Local energies for hard-core bosons on a graph of eight sites and twelve bonds

The bonds ⟨ij⟩ are 1–2, 1–3, 1–4, 2–5, 2–6, 3–7, 3–8, 4–7, 4–8, 5–6, 5–7, 6–8. N bosons, at most one to a site, have H = Σ [V nᵢnⱼ − t(bᵢ†bⱼ + bⱼ†bᵢ)]. Enclose the lowest eigenvalue E₀ for
  (a) N = 4; t = 2 on 1–2, 5–7, 6–8, 3 on 2–5, 2–6, 5–6 and 1 elsewhere; V = −4 on 1–2, 5–7, 6–8, −1 on 2–5, 2–6, 5–6 and 2 elsewhere
  (b) N = 4; t = 3 on 1–2, 5–7, 6–8 and 1 elsewhere; V = −1

Bounds are rounded outwards (lower ones down, upper ones up). Percentages come from the rounded numbers as printed.

(a) No off-diagonal element is positive, so by Perron–Frobenius some ground state is nonnegative and has every symmetry. Up to the site permutations (1 7 8)(2 5 6), (3 4) and (1 7)(2 5), the amplitudes (with their weights) are ψ₁ on 11110000 (3), ψ₂ on 11101000 (12), ψ₃ on 11100010 (12), ψ₄ on 11001100 (3), ψ₅ on 11001010 (3), ψ₆ on 11001001 (6), ψ₇ on 11000011 (3), ψ₈ on 10111000 (6), ψ₉ on 10110010 (3), ψ₁₀ on 10101100 (6), ψ₁₁ on 10101001 (6), ψ₁₂ on 10100011 (2), ψ₁₃ on 01111000 (3), ψ₁₄ on 01101100 (2). The weight w counts the configurations that share an amplitude. H is symmetric for the squared norm Σ wψ², and ⟨H⟩ = Σ wψ(Hψ)/Σ wψ². On the amplitudes, H acts as
  (Hψ)₁ = −4ψ₃ − 6ψ₈
  (Hψ)₂ = −6ψ₂ − 2ψ₃ − ψ₅ − ψ₆ − 3ψ₁₀ − ψ₁₃
  (Hψ)₃ = −ψ₁ − 2ψ₂ − 3ψ₃ − ψ₇ − ψ₈ − 3ψ₁₁
  (Hψ)₄ = −7ψ₄ − 4ψ₆ − 2ψ₁₄
  (Hψ)₅ = −4ψ₂ − 9ψ₅ − 6ψ₆
  (Hψ)₆ = −2ψ₂ − 2ψ₄ − 3ψ₅ − 8ψ₆ − 2ψ₇ − 2ψ₁₀
  (Hψ)₇ = −4ψ₃ − 4ψ₆ − 10ψ₇ − 2ψ₁₁
  (Hψ)₈ = −3ψ₁ − 2ψ₃ + ψ₈ − 2ψ₉ − 2ψ₁₁ − 2ψ₁₃
  (Hψ)₉ = −4ψ₈ + 8ψ₉ − 2ψ₁₂
  (Hψ)₁₀ = −6ψ₂ − 2ψ₆ + ψ₁₀ − 4ψ₁₁ − ψ₁₃ − 2ψ₁₄
  (Hψ)₁₁ = −6ψ₃ − ψ₇ − 2ψ₈ − 4ψ₁₀ + 4ψ₁₁ − 2ψ₁₂
  (Hψ)₁₂ = −3ψ₉ − 6ψ₁₁ + 6ψ₁₂
  (Hψ)₁₃ = −4ψ₂ − 4ψ₈ − 2ψ₁₀ − 7ψ₁₃
  (Hψ)₁₄ = −3ψ₄ − 6ψ₁₀ − 3ψ₁₄
The row sums are −10, −14, −11, −13, −19, −19, −20, −10, 2, −14, −11, −3, −17, −12, so E₀ ≥ −20 (Gershgorin).

For any positive ψ, the lowest level is a weighted average of the entry-by-entry ratios Hψ/ψ, as the overlap of ψ with that nonnegative ground state shows. So the least ratio is a lower bound (Barta), while ⟨H⟩ is an upper bound. ψ = (1, 1, 1, 1, 2, 2, 2, 1, 1, 1, 1, 1, 1, 1) gives Hψ = (−10, −16, −12, −17, −34, −32, −34, −10, 2, −16, −12, −3, −17, −12), with ratios −10, −16, −12, −17, −17, −16, −17, −10, 2, −16, −12, −3, −17, −12. The least gives E₀ ≥ −17, and ⟨H⟩ = (−30 − 192 − 144 − 51 − 204 − 384 − 204 − 60 + 6 − 96 − 72 − 6 − 51 − 24)/(3 + 12 + 12 + 3 + 12 + 24 + 12 + 6 + 3 + 6 + 6 + 2 + 3 + 2) = −756/53 ≤ −14.2641.

ψ = (3, 8, 4, 10, 20, 18, 16, 3, 1, 7, 4, 2, 7, 6) gives Hψ = (−34, −122, −62, −154, −320, −286, −256, −38, −8, −112, −62, −15, −107, −90), with ratios of about −11.33, −15.25, −15.5, −15.4, −16, −15.89, −16, −12.67, −8, −16, −15.5, −7.5, −15.29, −15. The least gives E₀ ≥ −16, and ⟨H⟩ = (−306 − 11712 − 2976 − 4620 − 19200 − 30888 − 12288 − 684 − 24 − 4704 − 1488 − 60 − 2247 − 1080)/(27 + 768 + 192 + 300 + 1200 + 1944 + 768 + 54 + 3 + 294 + 96 + 8 + 147 + 72) ≤ −15.7120.

Hence −16 ≤ E₀ ≤ −15.7120, a gap of 4.3% of the trial energy's depth below the best unsymmetrized configuration (at −9). Numerically (uncertified) E₀ ≈ −15.7530, so the lower bound has 86% of the slack.

(b) Now
  (Hψ)₁ = −3ψ₁ − 4ψ₃ − 2ψ₈
  (Hψ)₂ = −4ψ₂ − 3ψ₃ − ψ₅ − ψ₆ − ψ₁₀ − ψ₁₃
  (Hψ)₃ = −ψ₁ − 3ψ₂ − 4ψ₃ − ψ₇ − ψ₈ − ψ₁₁
  (Hψ)₄ = −4ψ₄ − 6ψ₆ − 2ψ₁₄
  (Hψ)₅ = −4ψ₂ − 3ψ₅ − 2ψ₆
  (Hψ)₆ = −2ψ₂ − 3ψ₄ − ψ₅ − 3ψ₆ − 3ψ₇ − 2ψ₁₀
  (Hψ)₇ = −4ψ₃ − 6ψ₆ − 3ψ₇ − 2ψ₁₁
  (Hψ)₈ = −ψ₁ − 2ψ₃ − 3ψ₈ − 3ψ₉ − 2ψ₁₁ − 3ψ₁₃
  (Hψ)₉ = −6ψ₈ − 4ψ₉ − 2ψ₁₂
  (Hψ)₁₀ = −2ψ₂ − 2ψ₆ − 2ψ₁₀ − 6ψ₁₁ − ψ₁₃ − 3ψ₁₄
  (Hψ)₁₁ = −2ψ₃ − ψ₇ − 2ψ₈ − 6ψ₁₀ − 2ψ₁₁ − 3ψ₁₂
  (Hψ)₁₂ = −3ψ₉ − 9ψ₁₁ − 3ψ₁₂
  (Hψ)₁₃ = −4ψ₂ − 6ψ₈ − 2ψ₁₀ − 3ψ₁₃
  (Hψ)₁₄ = −3ψ₄ − 9ψ₁₀ − 3ψ₁₄
The row sums are −9, −11, −11, −12, −9, −14, −15, −14, −12, −16, −16, −15, −15, −15, so E₀ ≥ −16.

ψ = (2, 2, 2, 3, 2, 3, 3, 3, 3, 4, 4, 4, 3, 4) gives Hψ = (−20, −26, −26, −38, −20, −41, −43, −41, −38, −57, −57, −57, −43, −57), with ratios of about −10, −13, −13, −12.67, −10, −13.67, −14.33, −13.67, −12.67, −14.25, −14.25, −14.25, −14.33, −14.25. The least gives E₀ ≥ −43/3 ≥ −14.3334, and ⟨H⟩ = (−120 − 624 − 624 − 342 − 120 − 738 − 387 − 738 − 342 − 1368 − 1368 − 456 − 387 − 456)/(12 + 48 + 48 + 27 + 12 + 54 + 27 + 54 + 27 + 96 + 96 + 32 + 27 + 32) = −4035/296 ≤ −13.6317.

ψ = (6, 8, 8, 12, 6, 13, 14, 13, 12, 20, 20, 20, 14, 20) gives Hψ = (−76, −109, −109, −166, −76, −179, −192, −179, −166, −276, −276, −276, −192, −276), with ratios of about −12.67, −13.625, −13.625, −13.83, −12.67, −13.77, −13.71, −13.77, −13.83, −13.8, −13.8, −13.8, −13.71, −13.8. The least gives E₀ ≥ −83/6 ≥ −13.8334, and ⟨H⟩ = (−1368 − 10464 − 10464 − 5976 − 1368 − 13962 − 8064 − 13962 − 5976 − 33120 − 33120 − 11040 − 8064 − 11040)/(108 + 768 + 768 + 432 + 108 + 1014 + 588 + 1014 + 432 + 2400 + 2400 + 800 + 588 + 800) ≤ −13.7469.

Hence −13.8334 ≤ E₀ ≤ −13.7469, a gap of 0.89% of the trial energy's depth below the best unsymmetrized configuration (at −4). Numerically E₀ ≈ −13.7501, so the lower bound has 96% of the slack.